O(3) quantum rotors on the chain with third neighbours

Each site of the infinite chain with third neighbours (short bonds join i to i + 1, and long bonds i to i + 3) has a unit vector n with 3 components, whose squared angular momentum L² has levels l(l + 1). A site has 2 short bonds and 2 long bonds.
H = ½ Σ L_i² − 3 Σ_short n_i·n_j − (3/2) Σ_long n_i·n_j.
Bound the ground-state energy per site, e.

Bounds are rounded outwards (lower ones down, upper ones up). Gaps come from the printed bounds.

Write the coupling as −(9/2)n·γn, where the matrix γ has 1/3 on short bonds and 1/6 on long bonds. Then −1 ≤ γ ≤ 1, and dropping L² gives e ≥ −9/2. Next give each bond the share |γ_ij| of its ends' kinetic energy. Its ground state is rotation invariant, and there it is |γ_ij| times the pendulum L² − 9 cos θ, with cos θ = n_i·n_j, which is tridiagonal on the zonal harmonics C_l, since cos θ C_l = ((l + 1)C_(l+1) + l C_(l−1))/(2l + 1). Its off-diagonal entries are negative, so putting any positive numbers in place of the C_l bounds it by the least ratio of a row's value to its C_l. Successive ratios C_l/C_(l−1) = 0.586, 0.36, 0.235, 0.163, 0.135, 1, 1, … give at least −5.28. The shares add up to ½ per site, so e ≥ −2.640.

Completing a square gives L_i² ≥ div F_i − F_i² for any tangent field F_i. For a matrix B = b(γ), let F_i be the part of (Bn)_i tangent to the sphere, and s = n_i·(Bn)_i. Then L_i² ≥ 2(B_ii − s) + s² − (Bn)_i², and s² − 2s ≥ −1. What is left of H is a quadratic form in unit vectors, which its extreme eigenvalue bounds, so
e ≥ tr b − 1/2 − ½ max(b² + 9γ),
with the trace taken per site and the maximum over −1 ≤ γ ≤ 1. Closed walks, with steps u = 1/3 and v = 1/6, give tr γ² = 2u² + 2v² = 5/18, tr γ⁴ = 6u⁴ + 8u³v + 24u²v² + 6v⁴ = 131/648 and tr γ⁶ = 20u⁶ + 60u⁵v + 180u⁴v² + 120u³v³ + 180u²v⁴ + 20v⁶ ≈ 0.167, while tr γ = tr γ³ = tr γ⁵ = 0.
b = 2.43 − 1.85γ has tr b = 2.43 and b² + 9γ = 5.9049 + 0.009γ + 3.4225γ² ≤ 9.337, so e ≥ −2.739.
b = 2.97 − 1.8γ − 0.89γ² has tr b ≈ 2.72278 and b² + 9γ = 8.8209 − 1.692γ − 2.0466γ² + 3.204γ³ + 0.7921γ⁴ ≤ 9.079, so e ≥ −2.317.
b = 3 − 1.5γ − 0.8γ² − 0.54γ³ has tr b ≈ 2.77778 and b² + 9γ = 9 − 2.55γ² − 0.84γ³ + 2.26γ⁴ + 0.864γ⁵ + 0.2916γ⁶ ≤ 9.026, so e ≥ −2.236.
The spherical model's b = √(9 − 9γ) has tr b ≥ 2.8363 by Gauss quadrature, so e ≥ −2.164, which is the spin-wave energy less 1/2.

From above, independent rotors with |ψ|² = exp(κ cos θ) have ⟨cos θ⟩ = m(κ) = coth κ − 1/κ and energy ¼κm − (9/2)m². At κ = 5.4, m = 0.81486 and e ≤ −1.887. The bound from a Jastrow state, |ψ|² = exp(−0.46 × potential energy), is only −0.730.

The table collects the lower bounds, by the degree of b. Gaps to −1.887 are relative to the best trial state's |e|, 1.887.
method | e ≥ | gap | seconds
single bonds | −2.640 | 40% | –
degree 1 | −2.739 | 45% | 0.005
degree 2 | −2.317 | 23% | 0.006
degree 3 | −2.236 | 18% | 0.007
degree 5 | −2.196 | 16% | 0.02
degree 8 | −2.177 | 15% | 0.06
square root | −2.164 | 15% | 0.1
So −2.164 ≤ e ≤ −1.887. Second-order perturbation theory gives −(9 + 9/4)/6 ≈ −1.875, above a trial state. Spin waves give −9/2 + 2.836 ≈ −1.66, above a trial state.

With the coupling scaled, and the better lower bound's gap relative to the size of the upper bound:
factor | e ≥ (bonds) | e ≥ (square root) | e ≤ | state | gap
1/8 | −0.0989 | −0.0476 | −0.0272 | Jastrow | 75%
1/4 | −0.341 | −0.207 | −0.093 | Jastrow | 123%
1/2 | −1.018 | −0.745 | −0.527 | product | 41%
2 | −6.26 | −5.49 | −5.14 | product | 6.8%
4 | −14.03 | −12.83 | −12.37 | product | 3.7%
16 | −63.80 | −61.16 | −60.37 | product | 1.3%